Building the Kantorovich potential of four electrons on 9 sites of a simple cubic lattice

A finite lattice model has four electrons, at most one per site. The sites are A (1,1,0), B (0,0,1), C (1,0,1), D (2,0,1), E (2,1,1), F (1,2,1), G (2,2,1), H (1,1,2), J (1,2,2). The softened Coulomb pair energy 200/√(r² + 1) is rounded to w = 141, 115, 100, 89, 82, 76, 67 at squared distances r² = 1, 2, 3, 4, 5, 6, 8. The mean occupations are ρ = A 0.4, B 0.2, C 0.4, D 0.8, E 0.6, F 0.4, G 0.8, H 0.2, J 0.2. A plan is a mixture of configurations (lists of occupied sites) with these means, and V is the least mean repulsion of any plan. No quantum state with these occupations has less.

The pair energies are
    B   C   D   E   F   G   H   J
A 100 115 100 115 115 100  89  82
B     141  89  82  82  67 100  76
C         141 115  89  82 115  82
D             141  82  89 100  76
E                 115 141 115 100
F                     141 115 141
G                         100 115
H                             141

Given any potential u on the sites, call a configuration's repulsion minus its sum of u its net energy. If c is the lowest of the 126 net energies, averaging gives V ≥ c + Σ u_i ρ_i. Start from the Fermi–Amaldi potential, 3/4 of Σ_{j≠i} w_ij ρ_j, rounded: u = A 281, B 254, C 297, D 254, E 317, F 297, G 256, H 304, J 284. The lowest is ABEJ, with c = 555 − 281 − 254 − 317 − 284 = −581, so V ≥ −581 + 1116.6 = 535.6.

If every lowest configuration has at most k electrons in a set S, but ρ(S) > k, raising u on S by δ gains δ(ρ(S) − k), until a fuller configuration ties. Each step scans many sets for an S with a large gain. It lists the configurations that are lowest, then one that ties with them soonest and its present net energy.
1. S = DEG has ρ = 2.2 but gets 1 from ABEJ. BDEJ has 2 there, at 564 − 254 − 254 − 317 − 284 = −545, so δ = 36. Now u = (281, 254, 297, 290, 353, 297, 292, 304, 284), c = −617, V ≥ 578.8.
2. S = ACDFGH has ρ = 3 but gets 1 from ABEJ, BDEJ. BDGJ has 2 there, at 512 − 254 − 290 − 292 − 284 = −608, so δ = 9. Now u = (290, 254, 306, 299, 353, 306, 301, 313, 284), c = −626, V ≥ 596.8.
3. S = CDEG has ρ = 2.6 but gets at most 2 from ABEJ, BDEJ, BDGJ. CEGJ has 3 there, at 635 − 306 − 353 − 301 − 284 = −609, so δ = 17. Now u = (290, 254, 323, 316, 370, 306, 318, 313, 284), c = −660, V ≥ 607.
4. S = ACDEFG has ρ = 3.4 but gets at most 3 from BDEJ, BDGJ, CEGJ. CDFG has 4 there, at 624 − 323 − 316 − 306 − 318 = −639, so δ = 21. Now u = (311, 254, 344, 337, 391, 327, 339, 313, 284), c = −723, V ≥ 615.4.
5. S = ADEFGJ has ρ = 3.2 but gets 3 from CDFG, CEGJ. ADEJ has 4 there, at 614 − 311 − 337 − 391 − 284 = −709, so δ = 14. Now u = (325, 254, 344, 351, 405, 341, 353, 313, 298), c = −765, V ≥ 618.2.
6. S = DEG has ρ = 2.2 but gets 2 from ADEJ, ADGJ, CDFG, CEGJ. BDEG has 3 there, at 609 − 254 − 351 − 405 − 353 = −754, so δ = 11. Now u = (325, 254, 344, 362, 416, 341, 364, 313, 298), c = −787, V ≥ 620.4.
7. S = EFH has ρ = 1.2 but gets at most 1 from ADEJ, ADGJ, BDEG, CDFG, CEGJ. BDEF has 2 there, at 591 − 254 − 362 − 416 − 341 = −782, so δ = 5. Now u = (325, 254, 344, 362, 421, 346, 364, 318, 298), c = −792, V ≥ 621.4.
8. S = H has ρ = 0.2 but gets none from ADEJ, BDEF, BDEG, CDFG, CEFG, CEGJ. ADGH has 1 there, at 578 − 325 − 362 − 364 − 318 = −791, so δ = 1. Now u = (325, 254, 344, 362, 421, 346, 364, 319, 298), c = −792, V ≥ 621.6.

The lowest configurations can now be mixed into ρ, and such a plan attains the bound:
probability | configuration | repulsion | sum of u
0.2 | ADEJ | 100 + 115 + 82 + 141 + 76 + 100 = 614 | 1406
0.2 | ADGH | 100 + 100 + 89 + 89 + 100 + 100 = 578 | 1370
0.2 | BDEG | 89 + 82 + 67 + 141 + 89 + 141 = 609 | 1401
0.2 | CDFG | 141 + 89 + 82 + 82 + 89 + 141 = 624 | 1416
0.2 | CEFG | 115 + 89 + 82 + 115 + 141 + 141 = 683 | 1475
Hence V = 0.2·614 + 0.2·578 + 0.2·609 + 0.2·624 + 0.2·683 = 621.6, which is 122.88 below the mean field, Σ_{i<j} w_ij ρ_i ρ_j = 744.48. Relative to that 122.88, the gap was 70% initially, 20% after step 2, 5.0% after step 4, 0.98% after step 6 and 0.16% after step 7.

Since c doesn't depend on ρ, the same u is a tangent bound for every other density:
charge moved | tangent bound | exact | an optimal plan
0.2 from A to F | 621.6 + 0.2·21 = 625.8 | 627.4 | 0.2 ADGH + 0.2 BDEF + 0.2 CDFG + 0.2 CEGJ + 0.2 DEFG
0.2 from F to D | 621.6 + 0.2·16 = 624.8 | 626.8 | 0.2 ADEJ + 0.2 ADGH + 0.2 BDEG + 0.2 CDEG + 0.2 CDFG
0.2 from J to C | 621.6 + 0.2·46 = 630.8 | 632.4 | 0.2 ACEG + 0.2 ADGH + 0.2 BDEG + 0.2 CDEF + 0.2 CDFG
0.6 from G to C | 621.6 − 0.6·20 = 609.6 | 647 | 0.4 CDEF + 0.2 ACDJ + 0.2 ACEH + 0.2 BCDG